Delsarte–Yudin bounds for 34 particles on the sphere S² with the Riesz repulsion 1/r⁶

N = 34 classical particles lie on the unit sphere in ℝ³, and r is the chord between two. The energy E sums 1/r⁶ over all 561 pairs, and E₀ is its minimum.

Bounds are rounded outwards (lower ones down, upper ones up). Gaps come from the printed bounds, and shares of the gap are rounded so that they add up.

With t = x·y = 1 − r²/2, a pair has f(t) = 1/(2 − 2t)³. The zonal polynomials of S² are P₁ = t, P₂ = (3t² − 1)/2, P₃ = (5t³ − 3t)/2, P₄ = (35t⁴ − 30t² + 3)/8, P₅ = (63t⁵ − 70t³ + 15t)/8, P₆ = (231t⁶ − 315t⁴ + 105t² − 5)/16, … By the addition theorem, each structure factor S_k = 1 + (1/17) Σ_pairs P_k(t) is a sum of squares. For h = Σ c_k P_k,
E = 578 c₀ − 17 h(1) + Σ_pairs (f − h) + 17 Σ_(k≥1) c_k S_k,
so E₀ ≥ 578 c₀ − 17 h(1) if h ≤ f and c₁, c₂, … ≥ 0.

Where should h touch f? The uniform moments are ⟨t^j⟩ = 0, 1/3, 0, 1/5, 0, 1/7, 0, 1/9, 0, … If S₁ to S_m vanished, a particle's 33 partners would have Σ t^j = 34⟨t^j⟩ − 1 = −1, 31/3, −1, 29/5, −1, 27/7, −1, 25/9, −1, … up to j = m. Rule m, the Gauss or Radau quadrature for these sums, puts w partners at each root t of a polynomial. As f's derivatives are nonnegative, its Hermite interpolant there is an h ≤ f. Each has c_k ≥ 0, and proves E₀ ≥ 17 Σ w f. The last column is the rule's own 1 + Σ w P_(m+1)(t), which no real configuration can make negative. All entries are calculated from the unrounded t and w.
m | polynomial | t (w) | f(t) | lower bound | S_(m+1)
1 | 33t + 1 | −1/33 (33) | 0.1143 | 64 | −15
2 | (t + 1)(24t − 7) | −1 (8.23), 7/24 (24.77) | 0.01563, 0.3517 | 150 | −17
3 | 45t² + 3t − 14 | −0.592 (16.41), 0.525 (16.59) | 0.03097, 1.170 | 338 | −11
4 | (t + 1)(35t² − 11t − 7) | −1 (3.63), −0.317 (16.77), 0.631 (12.59) | 0.01563, 0.05474, 2.491 | 549 | −11
5 | 125t³ + 15t² − 69t − 3 | −0.785 (9.03), −0.043 (14.49), 0.708 (9.48) | 0.02199, 0.1101, 5.010 | 837 | −8.1
6 | (t + 1)(385t³ − 105t² − 165t + 21) | −1 (2.01), −0.597 (10.61), 0.122 (12.61), 0.748 (7.77) | 0.01563, 0.03066, 0.1847, 7.823 | 1078 | −7.6
7 | 315t⁴ + 70t³ − 240t² − 30t + 21 | −0.871 (5.51), −0.384 (10.38), 0.257 (10.59), 0.776 (6.53) | 0.01910, 0.04714, 0.3048, 11.06 | 1292 | −5.0
8 | (t + 1)(441t⁴ − 56t³ − 294t² + 24t + 21) | −1 (1.22), −0.748 (6.86), −0.244 (9.74), 0.331 (9.25), 0.788 (5.92) | 0.01563, 0.02341, 0.06491, 0.4174, 13.12 | 1401 | −3.0
9 | 567t⁵ + 315t⁴ − 490t³ − 210t² + 75t + 15 | −0.926 (3.18), −0.628 (6.8), −0.158 (8.83), 0.364 (8.49), 0.792 (5.7) | 0.01749, 0.02899, 0.08054, 0.4858, 13.94 | 1437.8 | 2.0
At m = 10, the rule has a root outside (−1, 1). Rule 9 has S₁₁ = 9.3, S₁₂ = −0.97, S₁₃ = −2.9, S₁₄ = 1.5, S₁₅ = −0.34.

For an explicit h of degree 5, round the nodes to −0.8, −0.8, 0, 0, 0.7, 0.7 (doubled where h is tangent). Calculated unrounded and shown to 4 decimals, f's divided differences are
order 0: 0.0214, 0.0214, 0.125, 0.125, 4.6296, 4.6296
order 1: 0.0357, 0.1295, 0.375, 6.4352, 46.2963
order 2: 0.1172, 0.3069, 8.6574, 56.9444
order 3: 0.2372, 5.567, 68.9815
order 4: 3.5532, 42.2763
order 5: 25.8154
h = 0.0214 + 0.0357(t + 0.8) + 0.1172(t + 0.8)² + 0.2372(t + 0.8)²t + 3.5532(t + 0.8)²t² + 25.8154(t + 0.8)²t²(t − 0.7)
= 0.125 + 0.375t − 8.7946t² − 6.4691t³ + 26.7871t⁴ + 25.8154t⁵
= 2.5509 + 7.5573 P₁ + 9.4438 P₂ + 8.8859 P₃ + 6.1228 P₄ + 3.2781 P₅.
Here f − h = (t + 0.8)²t²(t − 0.7)² f⁽⁶⁾(ξ)/720 ≥ 0, h(1) = 37.8388 and E₀ ≥ 831.

Rule 9 violates S₁₂ ≥ 0. Linear programs go further, with h ≤ f proved in interval arithmetic.
degree | k > 9 held at S_k ≈ 0 | nearest shells t (w) with w ≥ 0.01, uncertified | lower bound | next S_k ≤ −0.002 (k ≤ 28) | seconds
12 | 12 | −0.154 (8.76), 0.365 (8.46), 0.792 (5.7) | 1438.4 | S₁₃ = −3.8 | 0.1
13 | 12, 13 | −0.095 (6.74), 0.373 (8.17), 0.793 (5.66) | 1443.2 | S₁₄ = −2.4 | 0.1
14 | 12, 13, 14 | −0.003 (4.16), 0.381 (7.82), 0.793 (5.64) | 1446.6 | S₁₅ = −3.4 | 0.1
15 | 12, 13, 14, 15 | 0.156 (3.16), 0.4 (6.74), 0.794 (5.59) | 1451.5 | S₁₆ = −2.2 | 0.1
28 | 12, 13, 14, 15, 16, 17, 25, 26, 27 | 0.267 (4.63), 0.435 (4.53), 0.795 (5.55) | 1455.6 | – | 0.1

The best of 1000 numerical descents has, numerically, the point group D2, 9 kinds of site and the Delaunay coordinations 5 (×12), 6 (×22), with t from −1 to 0.831. Its verified energy gives 1455.6 ≤ E₀ ≤ 1521.2. Relative to the upper bound, the gap is 96% at degree 1, 90% at 2, 78% at 3, 64% at 4, 45% at 5, 29% at 6, 15% at 7, 7.9% at 8, 5.5% at 9, 5.4% at 12, 5.1% at 13, 4.9% at 14, 4.6% at 15 and 4.3% at 28.

Of the remaining gap of 65.6, Σ (f − h) supplies 60.2% (all shares are uncertified, and from unrounded values). Here the trial's pairs are assigned to the relaxed optimum's nearest shell in t, for the first 7 of 10:
r | partners, relaxed | partners, trial | share of gap
0.641 | 5.55 | 5.65 | 57.3%
1.063 | 4.53 | 4.47 | 1.9%
1.211 | 4.63 | 5.06 | 0.2%
1.510 | 6.44 | 5.76 | 0.5%
1.652 | 3.19 | 3.76 | 0.1%
1.798 | 1.53 | 2.12 | under 0.1%
1.831 | 3.68 | 2.24 | under 0.1%
The S_k supply 39.8%, with 7.9% from those that the next table leaves out. Forbidding P_k at degree 28 adds the last column to the relative gap. A 0 means zero within the solvers' tolerance.
k | c_k | relaxed S_k | trial S_k | share of gap | loss
1 | 20.2 | 0 | 0 | 0% | 95%
2 | 28.1 | 0 | 0.0031 | 2.3% | 90%
6 | 15.1 | 0 | 0.015 | 6.0% | 34%
7 | 8.67 | 0 | 0.015 | 3.3% | 21%
8 | 3.86 | 0 | 0.038 | 3.8% | 9.5%
9 | 1.07 | 0 | 0.14 | 3.8% | 2.2%
10 | 0 | 3.6 | 4.4 | 0% | 0
11 | 0 | 5.6 | 3.4 | 0% | 0
12 | 0.365 | 0 | 0.79 | 7.5% | 0.33%
13 | 0.639 | 0 | 0.32 | 5.2% | 0.60%

No slack term can exceed the gap, so a ground state has every r ≥ 0.44 (by interval bounds on the last f − h; the trial's least is 0.581) and S₁ ≤ 65.6/(17c₁) ≤ 0.20, or |Σx| ≤ 2.7.